The vorticity at which a superconducting disc nucleates in a non-uniform field

The linearized Ginzburg–Landau operator H = (−i∇ − A)² acts on the continuum disc r < 1, with ∂ψ/∂r = −2ψ at r = 1. The field is B = 4 − 8r², so A_φ = 2r − 2r³. Which angular factor e^(imφ) has the lowest level E, and what is E?

Bounds are rounded outwards (lower ones down, upper ones up). Gaps come from the printed numbers.

The enclosed flux is Φ = 2r² − 2r⁴ quanta, and sector m has the potential (m − Φ)²/r². Since 0 ≤ Φ ≤ 0.5, any m < 0 or m > 1 has a higher potential everywhere than the nearer of those two, and can't be lowest. Put x = r² and write the radial function as r^|m| f(x). For f > 0 obeying the boundary conditions, a sector's lowest level lies within the range of Hf/f (Barta). When its numerator and denominator are expanded in x^j(1 − x)^(n − j), with n the larger degree, Hf/f is a weighted mean of the ratios of their coefficients. Numerical solutions suggest separating the sectors at 4.7.

m = 0: Hf = −4x f″ − 4f′ + (4x − 8x² + 4x³)f, with f′(1) = −f(1).
  f = 2 − x, f′ = −1,
  Hf/f = (4 + 8x − 20x² + 16x³ − 4x⁴)/(2 − x).
The ratios are 4/2 ≈ 2.00, 24/7 ≈ 3.43, 28/9 ≈ 3.11, 16/5 ≈ 3.20, 4/1 ≈ 4.00, all below 4.7.

m = 1: Hf = −4x f″ − 8f′ − (4 − 8x + 8x² − 4x³)f, with f′(1) = −(3/2)f(1).
  f = 7 − 8x + 4x² − x³, f′ = −8 + 8x − 3x²,
  Hf/f = (36 − 8x − 88x² + 128x³ − 72x⁴ + 24x⁵ − 4x⁶)/(7 − 8x + 4x² − x³).
The ratios are 36/7 ≈ 5.14, 208/34 ≈ 6.12, 412/69 ≈ 5.97, 416/75 ≈ 5.55, 244/46 ≈ 5.30, 88/15 ≈ 5.87, 16/2 ≈ 8.00, all above 4.7.

So the ground state has m = 0. Polynomials fitted to flatten Hf/f about the numerical energies, checked exactly, for it and for m = 1, which lies about 2.99 higher:
degree | E ≥ | E ≤ | m = 1 level ≥ | ≤ | E's gap/splitting | seconds
3 | 2.69 | 3.08 | 5.47 | 6.20 | 0.13 | 0.01
4 | 2.898 | 2.957 | 5.83 | 5.99 | 0.020 | 0.02
6 | 2.93015 | 2.93099 | 5.9147 | 5.9173 | 2.8e-4 | 0.02
8 | 2.930579 | 2.930592 | 5.915987 | 5.916021 | 4.3e-6 | 0.03

The candidate sectors' lowest levels are about 2.931 (m = 0) and 5.916 (m = 1).

The lowest sector as B is scaled:
factor | m | lower | upper
0.3 | 0 | 2.5918 | 2.5919
0.55 | 0 | 2.6710 | 2.6711
0.85 | 0 | 2.8273 | 2.8274
1 | 0 | 2.9305 | 2.9306
1.1 | 0 | 3.0086 | 3.0087